Single positivity conditions for spinless fermions on a graph of six sites and seven bonds

The c are fermion operators, and n = c†c. There are N particles. Enclose the lowest eigenvalue E₀ of
  H = 8n₁n₂ + 4n₁n₃ + 4n₂n₃ + 8n₃n₄ + 4n₃n₅ + 4n₃n₆ + 8n₅n₆ + (c†₁c₂ + c†₁c₃ + c†₂c₃ − c†₃c₄ + c†₃c₅ + c†₃c₆ + c†₅c₆ + h.c.); N = 3

H is unchanged by complex conjugation and the site permutations (1 5 2 6) and (1 2). Average the ground state over the group that these generate, and write ≃ between operators that then have equal means. Then H ≃ 4c†₁c₂ + 8c†₁c₃ − 2c†₃c₄ + 16n₁n₂ + 16n₁n₃ + 8n₃n₄. The aim is to write this as a constant plus positive multiples of operators P with ⟨P⟩ ≥ 0. Below, |A|² is A†A. The standard conditions D, Q and G are A†A for A made of cc, c†c† and c†c, while T1 and T2 are A†A + AA† for ccc and c†cc.

With inequalities on single sites and bonds, the operators are
  P₁ = n₁n₂ (D)
  P₂ = (1 − n₁)(1 − n₂) = 1 − n₁ − n₂ + n₁n₂ ≃ 1 − 2n₁ + n₁n₂ (Q)
  P₃ = |n₁(1 − n₂) + c†₁c₂|² = n₁ + n₂ − 2n₁n₂ + (c†₁c₂ + h.c.) ≃ 2n₁ + 2c†₁c₂ − 2n₁n₂
  P₄ = n₁n₃ (D)
  P₅ = (1 − n₁)(1 − n₃) = 1 − n₁ − n₃ + n₁n₃ (Q)
  P₆ = |n₁(1 − n₃) + c†₁c₃|² = n₁ + n₃ − 2n₁n₃ + (c†₁c₃ + h.c.) ≃ n₁ + n₃ + 2c†₁c₃ − 2n₁n₃
  P₇ = n₃n₄ (D)
  P₈ = (1 − n₃)(1 − n₄) = 1 − n₃ − n₄ + n₃n₄ (Q)
  P₉ = |n₃(1 − n₄) − c†₃c₄|² = n₃ + n₄ − 2n₃n₄ − (c†₃c₄ + h.c.) ≃ n₃ + n₄ − 2c†₃c₄ − 2n₃n₄
Then H ≃ 18P₁ + 2P₂ + 2P₃ + 20P₄ + 4P₅ + 4P₆ + 9P₇ + P₈ + P₉ − 7, so E₀ ≥ −7.

Allowing triangles too, the new operators are
  P₁₀ = Σn − 3 ≃ −3 + 4n₁ + n₃ + n₄ (mean 0)
  P₁₁ = |5n₃(1 − n₄) − c†₃c₄|² = 25n₃ + n₄ − 26n₃n₄ − (5c†₃c₄ + h.c.) ≃ 25n₃ + n₄ − 10c†₃c₄ − 26n₃n₄
  P₁₂ = |c₁ + c₂ + c₃|² = n₁ + n₂ + n₃ + (c†₁c₂ + c†₁c₃ + c†₂c₃ + h.c.) ≃ 2n₁ + n₃ + 2c†₁c₂ + 4c†₁c₃
  P₁₃ = n₁n₂n₃ + (1 − n₁)(1 − n₂)(1 − n₃) = 1 − n₁ − n₂ − n₃ + n₁n₂ + n₁n₃ + n₂n₃ ≃ 1 − 2n₁ − n₃ + n₁n₂ + 2n₁n₃ (T1)
Then 5H ≃ 46P₁ + 12P₄ + 53P₇ + 13P₈ + 12P₁₀ + P₁₁ + 10P₁₂ + 34P₁₃ − 11, so E₀ ≥ −11/5 = −2.2.

For an upper bound, take the product (unnormalized; a ket lists its sites' occupations, and its own creation operators stand in the order of those sites):
  |10⟩ − |01⟩ on sites 1 and 2, with ⟨c†₁c₂⟩ = −1/2, ⟨n₁n₂⟩ = 0, ⟨n₁⟩ = ⟨n₂⟩ = 1/2
  |10⟩ + 7|01⟩ on sites 3 and 4, with ⟨c†₃c₄⟩ = 7/50, ⟨n₃⟩ = 1/50, ⟨n₃n₄⟩ = 0
  |10⟩ − |01⟩ on sites 5 and 6, with ⟨c†₅c₆⟩ = −1/2, ⟨n₅⟩ = ⟨n₆⟩ = 1/2, ⟨n₅n₆⟩ = 0
The blocks are created one after another. Between two of them, hopping has mean 0, and densities are independent. This gives 4·(−1/2) − 2·(7/50) = −57/25 from the hopping and 8·(1/2)·(1/50) + 8·(1/50)·(1/2) = 4/25 from the interaction. So ⟨H⟩ = −2.12.

Hence −2.2 ≤ E₀ ≤ −2.12, a gap of 3.5% of the energy that the trial state gains by hopping (2.28). Numerically (uncertified) E₀ ≈ −2.1300, so the lower bound has 88% of the slack.